Which excitation classes a density-matrix bound needs: disilane (H₃SiSiH₃) with Si1–H1 at 1.8 Å, (8e, 8o)

The model geometry is D3d, with these bond lengths in Å: Si1–Si2 2.35; Si1–H1, Si1–H2, Si1–H3, Si2–H4, Si2–H5, Si2–H6 1.49. Angle: H1–Si1–Si2 110°. Dihedrals: H1–Si1–Si2–H4 −60°, H2–Si1–Si2–H4 180°. From there Si1–H1 is set to 1.8 Å, the pieces moving rigidly. H is the Coulomb Hamiltonian of 8 electrons in the 8 natural orbitals of a ¹A′ CASSCF/cc-pVDZ solution, with 13 inner orbitals (10 a′, 3 a″) kept full. This finite model is defined by its integrals in double precision, and its lower bounds say nothing about the continuum.

Orbitals (Cs labels; main atomic weights):
1 (a′): σ(Si1–H2, Si1–H3); H2/H3 1s 48%, Si1 3s 27%
2 (a′): σ(Si2–H5); H5 1s 53%, Si2 3p 35%
3 (a″): σ(Si1–H2, Si1–H3); H2/H3 1s 58%, Si1 3p 41%
4 (a′): σ(Si1–H1); H1 1s 54%, Si1 3p 37%
5 (a′): σ*(Si1–H1); H1 1s 41%, Si1 3p 27%
6 (a′): σ*(Si–H); H2/H3 1s 33%, Si1 3p 26%, Si1 3s 14%
7 (a′): σ*(Si2–H5); H5 1s 31%, Si2 3p 25%, Si2 3s 14%
8 (a″): σ*(Si1–H2, Si1–H3); Si1 3p 53%, H2/H3 1s 41%

The determinant Φ with occupations |22220000⟩ lies at −581.3157 hartree. E is H's lowest singlet eigenvalue, in millihartree (mEh) from there, and −E will be called the correlation energy. If operators are sorted by whether each index is filled or empty in Φ, which classes tighten the lower bound?

Energy bounds are rounded outwards (lower ones down, upper ones up). The gaps and percentages that follow come from the printed numbers.

⟨H⟩ is linear in the one- and two-electron density matrices (the moments), so its minimum under conditions that every state obeys is a lower bound, here certified in interval arithmetic. The minimizing moments are called the optimum. With annihilators a, occupations n = a†a and their total N, ⟨B†B⟩ ≥ 0 for any linear combination B of monomials aa (D), a†a† (Q) or a†a (G). For aaa (T1) or a†aa (T2), the three-electron terms cancel in ⟨B†B + BB†⟩ ≥ 0. The moments are spin-invariant, and obey the sum rules ⟨X(N − 8)⟩ = ⟨XS_z⟩ = 0 for X = 1 or a†a.

Full CI (924 ¹A′ functions) gives a state Ψ with the leading weights |22220000⟩ 0.950, |22202000⟩ 0.018, |12120101⟩ 0.0051, |20220020⟩ 0.0048, |20220110⟩ 0.0029, |22020002⟩ 0.0029 and occupations 1.983, 1.981, 1.977, 1.957, 0.045, 0.022, 0.018, 0.017. Ψ proves E ≤ −61.9418 and is numerically exact, so a lower bound's gap to that is its own slack. DQG gives E ≥ −64.95 in 0.7 s, a gap of 3.0082 mEh, or 4.9% of the correlation energy.

Write o for an annihilator on the filled orbitals 1, 2, 3 and 4, and v for one on the empty 5, 6, 7 and 8. The column Φ has ⟨B†B⟩, or ⟨B†B + BB†⟩, in Φ for a monomial B on distinct spin orbitals. Moments are uncertified. Barring one class of monomials from the B of DQG gives:
class | monomials | Φ | E ≥ without it | factor on the gap
oo (D) | C(8,2) = 28 | 1 | −66.05 | ×1.37
ov (D) | 8×8 = 64 | 0 | −65.60 | ×1.22
vv (D) | C(8,2) = 28 | 0 | −66.15 | ×1.40
o†o† (Q) | C(8,2) = 28 | 0 | −66.11 | ×1.39
o†v† (Q) | 8×8 = 64 | 0 | −65.40 | ×1.15
v†v† (Q) | C(8,2) = 28 | 1 | −66.03 | ×1.36
o†o (G) | 8×8 = 64 | 0 | −70.80 | ×2.94
o†v (G) | 8×8 = 64 | 0 | −92.1 | ×10.0
v†o (G) | 8×8 = 64 | 1 | −91.6 | ×9.86
v†v (G) | 8×8 = 64 | 0 | −71.32 | ×3.12

Without vv, the optimum violates D, for example on orbitals 4 [σ(Si1–H1)], 5 [σ*(Si1–H1)] and 6 [σ*(Si–H)]. Take B₁ = a₄↓a₄↑, B₂ = a₅↓a₅↑ and B₃ = a₆↓a₆↑.
rounded mean of | Ψ | optimum
B₁†B₁ = n₄↑n₄↓ | 0.9774 | 0.9770
B₂†B₂ = n₅↑n₅↓ | 0.0194 | 0.0193
B₃†B₃ = n₆↑n₆↓ | 0.0043 | 0.0032
B₁†B₂ = a†₄↑a†₄↓a₅↓a₅↑ | −0.1342 | −0.1390
B₁†B₃ = a†₄↑a†₄↓a₆↓a₆↑ | −0.0077 | −0.0084
B₂†B₃ = a†₅↑a†₅↓a₆↓a₆↑ | 0.0018 | −0.0059
For B = B₁ + 5B₂ + 4B₃, the last column gives ⟨B†B⟩ = 0.9770 + 25×0.0193 + 16×0.0032 − 10×0.1390 − 8×0.0084 − 40×0.0059 = −0.1825, against 0.1996 in Ψ.

Without o†o†, the optimum violates Q, for example on orbitals 3 [σ(Si1–H2, Si1–H3)], 4 [σ(Si1–H1)] and 5 [σ*(Si1–H1)]. Take B₁ = a†₅↑a†₅↓, B₂ = a†₄↑a†₄↓ and B₃ = a†₃↑a†₃↓.
rounded mean of | Ψ | optimum
B₁†B₁ = (1−n₅↑)(1−n₅↓) = 1 − n₅↑ − n₅↓ + n₅↑n₅↓ | 0.9748 | 0.9745
B₂†B₂ = (1−n₄↑)(1−n₄↓) = 1 − n₄↑ − n₄↓ + n₄↑n₄↓ | 0.0203 | 0.0214
B₃†B₃ = (1−n₃↑)(1−n₃↓) = 1 − n₃↑ − n₃↓ + n₃↑n₃↓ | 0.0068 | 0.0069
B₁†B₂ = a₅↓a₅↑a†₄↑a†₄↓ = a†₄↑a†₄↓a₅↓a₅↑ | −0.1342 | −0.1365
B₁†B₃ = a₅↓a₅↑a†₃↑a†₃↓ = a†₃↑a†₃↓a₅↓a₅↑ | −0.0117 | −0.0082
B₂†B₃ = a₄↓a₄↑a†₃↑a†₃↓ = a†₃↑a†₃↓a₄↓a₄↑ | 0.0013 | −0.0088
For B = B₁ + 5B₂ + 4B₃, the last column gives ⟨B†B⟩ = 0.9745 + 25×0.0214 + 16×0.0069 − 10×0.1365 − 8×0.0082 − 40×0.0088 = −0.1627, against 0.2075 in Ψ.

Without o†v, the optimum violates G, for example on orbitals 1, 3 [σ(Si1–H2, Si1–H3)], 5 [σ*(Si1–H1)] and 8 [σ*(Si1–H2, Si1–H3)]. Take B₁ = a†₈↑a₃↑, B₂ = a†₃↓a₈↓ and B₃ = a†₁↑a₅↑.
rounded mean of | Ψ | optimum
B₁†B₁ = n₃↑(1−n₈↑) = n₃↑ − n₃↑n₈↑ | 0.985 | 0.982
B₂†B₂ = (1−n₃↓)n₈↓ = n₈↓ − n₃↓n₈↓ | 0.005 | 0.017
B₃†B₃ = (1−n₁↑)n₅↑ = n₅↑ − n₁↑n₅↑ | 0.001 | 0.016
B₁†B₂ = a†₃↑a₈↑a†₃↓a₈↓ = a†₃↑a†₃↓a₈↓a₈↑ | −0.055 | −0.125
B₁†B₃ = a†₃↑a₈↑a†₁↑a₅↑ = a†₁↑a†₃↑a₈↑a₅↑ | −0.003 | −0.092
B₂†B₃ = a†₈↓a₃↓a†₁↑a₅↑ = −a†₁↑a†₈↓a₅↑a₃↓ | 0.000 | 0.000
For B = B₁ + 4B₂ + 3B₃, the last column gives ⟨B†B⟩ = 0.982 + 16×0.017 + 9×0.016 − 8×0.125 − 6×0.092 + 24×0.000 = −0.154, against 0.616 in Ψ.

Now add one three-index class to DQG. An eigenvalue is the least value of a condition's mean square over B with coefficients of norm 1, here at the DQG optimum (– if above −10⁻⁵).
class | monomials | Φ | eigenvalue | E ≥ | gap closed
ooo (T1) | C(8,3) = 56 | 1 | – | −64.95 | 0%
oov (T1) | C(8,2)×8 = 224 | 0 | −0.0023 | −63.653 | 43%
ovv (T1) | 8×C(8,2) = 224 | 0 | −0.0024 | −63.717 | 41%
vvv (T1) | C(8,3) = 56 | 1 | – | −64.95 | 0%
o†oo (T2) | 8×C(8,2) = 224 | 0 | −0.00080 | −64.91 | 1.3%
o†ov (T2) | 8×8×8 = 512 | 0 | −0.0025 | −63.684 | 42%
o†vv (T2) | 8×C(8,2) = 224 | 1 | – | −64.95 | 0%
v†oo (T2) | 8×C(8,2) = 224 | 1 | – | −64.95 | 0%
v†ov (T2) | 8×8×8 = 512 | 0 | −0.0025 | −63.652 | 43%
v†vv (T2) | 8×C(8,2) = 224 | 0 | −0.0011 | −64.81 | 4.7%

Within v†ov, the DQG optimum violates T2, for example on orbitals 1, 3 [σ(Si1–H2, Si1–H3)], 5 [σ*(Si1–H1)] and 8 [σ*(Si1–H2, Si1–H3)]. Take B₁ = a†₅↓a₅↑a₁↓, B₂ = a†₈↓a₈↑a₁↓ and B₃ = a†₅↓a₈↑a₃↓ (braces are anticommutators).
rounded mean of | Ψ | DQG
{B₁†, B₁} = n₁↓n₅↑(1−n₅↓) + (1−n₁↓)(1−n₅↑)n₅↓ = n₅↓ + n₁↓n₅↑ − n₁↓n₅↓ − n₅↑n₅↓ | 0.0031 | 0.0035
{B₂†, B₂} = n₁↓n₈↑(1−n₈↓) + (1−n₁↓)(1−n₈↑)n₈↓ | 0.0045 | 0.0027
{B₃†, B₃} = n₃↓(1−n₅↓)n₈↑ + (1−n₃↓)n₅↓(1−n₈↑) | 0.0035 | 0.0016
{B₁†, B₂} = [n₁↓ + (1−n₁↓)]a†₅↑a†₈↓a₈↑a₅↓ = a†₅↑a†₈↓a₈↑a₅↓ | −0.0009 | −0.0013
{B₁†, B₃} = [(1−n₅↓) + n₅↓]a†₁↓a†₅↑a₈↑a₃↓ = a†₁↓a†₅↑a₈↑a₃↓ | −0.0018 | −0.0025
{B₂†, B₃} = −[n₈↑ + (1−n₈↑)]a†₁↓a†₅↓a₈↓a₃↓ = −a†₁↓a†₅↓a₈↓a₃↓ | 0.0017 | 0.0022
For B = B₁ − B₂ + 2B₃, the last column gives ⟨B†B + BB†⟩ = 0.0035 + 0.0027 + 4×0.0016 + 2×0.0013 − 4×0.0025 − 4×0.0022 = −0.0036, against 0.0094 in Ψ. Alone, this 3×3 block gains next to nothing.

Two classes in the same B also bring their cross terms. The best six of the 21 pairs within T1 or T2:
pair | their separate shares | E ≥ | gap closed
o†vv with v†ov | 0% and 43% | −62.656 | 76%
ooo with ovv | 0% and 41% | −62.795 | 72%
oov with vvv | 43% and 0% | −62.854 | 70%
o†ov with v†oo | 42% and 0% | −62.945 | 67%
oov with ovv | 43% and 41% | −63.192 | 58%
o†ov with v†ov | 42% and 43% | −63.200 | 58%

Across o†vv and v†ov, the DQG optimum violates T2, for example on orbitals 1, 3 [σ(Si1–H2, Si1–H3)], 5 [σ*(Si1–H1)], 6 [σ*(Si–H)], 7 [σ*(Si2–H5)] and 8 [σ*(Si1–H2, Si1–H3)]. Take B₁ = a†₃↓a₈↑a₅↑, B₂ = a†₆↓a₅↑a₁↑, B₃ = a†₅↓a₇↑a₁↑ and B₄ = a†₅↓a₅↑a₁↑, with {B₁†, B₃} = 0.
rounded mean of | Ψ | DQG
{B₁†, B₁} = (1−n₃↓)n₅↑n₈↑ + n₃↓(1−n₅↑)(1−n₈↑) = n₃↓ − n₃↓n₅↑ − n₃↓n₈↑ + n₅↑n₈↑ | 0.96455 | 0.96780
{B₂†, B₂} = n₁↑n₅↑(1−n₆↓) + (1−n₁↑)(1−n₅↑)n₆↓ | 0.02301 | 0.02243
{B₃†, B₃} = n₁↑(1−n₅↓)n₇↑ + (1−n₁↑)n₅↓(1−n₇↑) | 0.00861 | 0.00611
{B₄†, B₄} = n₁↑n₅↑(1−n₅↓) + (1−n₁↑)(1−n₅↑)n₅↓ | 0.00275 | 0.00179
{B₁†, B₂} = −[n₅↑ + (1−n₅↑)]a†₆↓a†₈↑a₃↓a₁↑ = −a†₆↓a†₈↑a₃↓a₁↑ | −0.03609 | −0.03033
{B₁†, B₄} = −[n₅↑ + (1−n₅↑)]a†₅↓a†₈↑a₃↓a₁↑ = −a†₅↓a†₈↑a₃↓a₁↑ | −0.01960 | −0.02579
{B₂†, B₃} = [n₁↑ + (1−n₁↑)]a†₅↑a†₅↓a₇↑a₆↓ = a†₅↑a†₅↓a₇↑a₆↓ | 0.00076 | 0.00030
{B₂†, B₄} = −[n₁↑n₅↑ − (1−n₁↑)(1−n₅↑)]a†₅↓a₆↓ = (1 − n₁↑ − n₅↑)a†₅↓a₆↓ | 0.00382 | 0.00360
{B₃†, B₄} = [n₁↑(1−n₅↓) − (1−n₁↑)n₅↓]a†₇↑a₅↑ = (n₁↑ − n₅↓)a†₇↑a₅↑ | −0.00196 | −0.00259
For B = B₁ − 4B₂ + 12B₃ + 29B₄, the last column gives ⟨B†B + BB†⟩ = 0.96780 + 16×0.02243 + 144×0.00611 + 841×0.00179 + 8×0.03033 − 58×0.02579 − 96×0.00030 − 232×0.00360 − 696×0.00259 = −0.20791, against 1.71386 in Ψ. Alone, this 4×4 block gains next to nothing.

Across ooo and ovv, the DQG optimum violates T1, for example on orbitals 1 [σ(Si1–H2, Si1–H3)], 4 [σ(Si1–H1)] and 5 [σ*(Si1–H1)]. Take B₁ = a₄↓a₄↑a₁↑, B₂ = a₅↓a₅↑a₁↑ and B₃ = a₅↓a₅↑a₄↑.
rounded mean of | Ψ | DQG
{B₁†, B₁} = n₁↑n₄↑n₄↓ + (1−n₁↑)(1−n₄↑)(1−n₄↓) = 1 − n₁↑ − n₄↑ − n₄↓ + n₁↑n₄↑ + n₁↑n₄↓ + n₄↑n₄↓ | 0.96975 | 0.97345
{B₂†, B₂} = n₁↑n₅↑n₅↓ + (1−n₁↑)(1−n₅↑)(1−n₅↓) | 0.02510 | 0.02300
{B₃†, B₃} = n₄↑n₅↑n₅↓ + (1−n₄↑)(1−n₅↑)(1−n₅↓) | 0.00159 | 0.00064
{B₁†, B₂} = [n₁↑ + (1−n₁↑)]a†₄↑a†₄↓a₅↓a₅↑ = a†₄↑a†₄↓a₅↓a₅↑ | −0.13419 | −0.13641
{B₁†, B₃} = −[n₄↑ + (1−n₄↑)]a†₁↑a†₄↓a₅↓a₅↑ = −a†₁↑a†₄↓a₅↓a₅↑ | −0.01449 | −0.01148
{B₂†, B₃} = [n₅↑n₅↓ − (1−n₅↑)(1−n₅↓)]a†₁↑a₄↑ = −(1 − n₅↑ − n₅↓)a†₁↑a₄↑ | 0.00447 | 0.00356
For B = B₁ + 7B₂ − 15B₃, the last column gives ⟨B†B + BB†⟩ = 0.97345 + 49×0.02300 + 225×0.00064 − 14×0.13641 + 30×0.01148 − 210×0.00356 = −0.06849, against 0.17474 in Ψ. Alone, this 3×3 block gains next to nothing.

From the best pair, classes are added according to the eigenvalue that they expose at the last optimum.
added | eigenvalue | spin-adapted operators | E ≥ | gap over −E | DQG gap closed | seconds
o†vv, v†ov | −0.0041 | 280 | −62.656 | 1.2% | 76% | 1.2
o†oo | −0.00080 | 368 | −62.367 | 0.69% | 86% | 1.9
o†ov | −0.00061 | 560 | −62.1024 | 0.26% | 95% | 4.5
v†vv | −0.00005 | 648 | −62.0127 | 0.11% | 98% | 6.8
v†oo | −0.00004 | 736 | −61.9541 | 0.020% | 99.6% | 8.5
ooo, oov, ovv, vvv | not calculated | 960 | −61.9541 | 0.020% | 99.6% | 9.2

With 29% of the operators, o†vv and v†ov bring 77% of what all of T1 and T2 bring.